A Landau-level droplet of six spin-polarized fermions at L = 19 with Gaussian repulsion: bounds from smaller clusters

Six spin-polarized fermions in the plane are restricted to one Landau level, with orbitals of angular momentum 0, 1, 2, … and total angular momentum L = 19, which leaves 5 states. A pair of relative angular momentum m (odd) has the energy V_m = (9/10)^m, as for a Gaussian potential in the lowest level. Bound the least interaction energy E.

Bounds are rounded outwards (lower ones down, upper ones up), the certificate's constant down, and the first term of each S(x) up. Gaps come from the printed numbers.

The energy is Σ V_m n_m, where n_m ≥ 0 is the mean number of pairs with that m, so conditions on the n_m bound it from below. The m of the 15 pairs sum to 6/2 times the part of L that isn't in the centre of mass, so Σ m n_m ≤ 6·19/2 = 57, a mean m ≤ 19/5. The optimum, on the convex hull of V_m, is n₃ = 9 and n₅ = 6, with V₃ = 0.729 and V₅ ≈ 0.5905, so E ≥ 9·0.729 + 6·0.5905 → 10.10.

The guiding-centre structure factor at wave number √x is a mean square. Averaged over directions, that says S(x) = 3 exp(x/2) + Σ n_m L_m(x) ≥ 0, with Laguerre's L_m. With the first term rounded up, that optimum has S(0.8) ≈ 4.48 + 9·(−0.525) + 6·(−0.571) ≈ −3.7. Imposing it at 19 points up to x = 5 gives 10.30, at n₁ ≈ 4.64, n₃ ≈ 1.48, n₅ ≈ 7.11 and n₇ ≈ 1.77 (rounded afterwards). The rounded certificate is V_m ≥ 0.9534 − 0.065 m + 0.063 L_m(0.8) + 0.00084 L_m(5) for m = 1, 3, …, 19, so E ≥ 15·0.9534 − 0.065·57 − 0.063·4.48 − 0.00084·36.55 ≥ 10.28. The unrounded certificate, which isn't printed, proves the stronger 10.30.

Clusters give another bound. Let e_k(M) be the least energy of k particles with angular momentum M. Any k of the six have the same energy per pair as the whole, and a mean internal M ≤ 19(k − 1)/5, so the lower convex hull of e_k over all M ≤ 19 bounds that energy. Only M near the mean are listed, but the hull also takes in the others, bounded by diagonalization or by the hull for k − 1.
k = 3, mean M ≤ 38/5: for M = 3 to 12, e₃ ≥ 2.5717, 2.5717, 2.3457, 2.2052, 2.1501, 2.0288, 1.8906, 1.8762, 1.7532, 1.6209. The one internal state at M = 6 has (9 V₁ + 30 V₃ + 9 V₅)/16. The hull rests on M = 6 and 9, so E ≥ (15/3)·[(7/15)·2.2052 + (8/15)·1.8906] ≥ 10.18.
k = 4, mean M ≤ 57/5: for M = 7 to 16, e₄ ≥ 4.9073, 4.6411, 4.4647, 4.3019, 4.2489, 4.0653, 3.9292, 3.7809, 3.7142, 3.5895. The hull rests on M = 10 and 14, so E ≥ (15/6)·[(13/20)·4.3019 + (7/20)·3.7809] ≥ 10.29.
k = 5, mean M ≤ 76/5: for M = 11 to 19, e₅ ≥ 7.8156, 7.5211, 7.3136, 7.1287, 6.9347, 6.85, 6.6866, 6.4966, 6.3507. The hull rests on M = 15 and 18, so E ≥ (15/10)·[(14/15)·6.9347 + (1/15)·6.4966] ≥ 10.35.

From above, the best single configuration, in the orbitals 0, 1, 3, 4, 5, 6, has n₁, n₃, …, n₁₅ ≈ 5.59, 3.76, 2.57, 1.45, 1.19, 0.45, 0, 0 and, from all its unrounded n_m, E ≤ 10.58. Diagonalization gives 5.21, 3.85, 2.85, 1.51, 1.03, 0.50, 0.05, 0 and E ≤ 10.47.
bound | largest matrix | E ≥ | gap/10.47 | time
pairs | 1 | 10.10 | 3.5% | –
pairs and S(x) | 1 | 10.30 | 1.6% | 4 ms
k = 3 | 12 | 10.18 | 2.8% | 10 ms
k = 4 | 39 | 10.29 | 1.7% | 20 ms
k = 5 | 23 | 10.35 | 1.1% | 20 ms

For L = 16 to 21, the best of these methods, rerun at each L, put E in [10.98, 11.22], [10.77, 10.91], [10.56, 10.68], [10.35, 10.47], [10.17, 10.26], [9.99, 10.04]. So it falls strictly on reaching L = 17, 18, 19, 20 and 21, where the lowest state can't be a centre-of-mass excitation.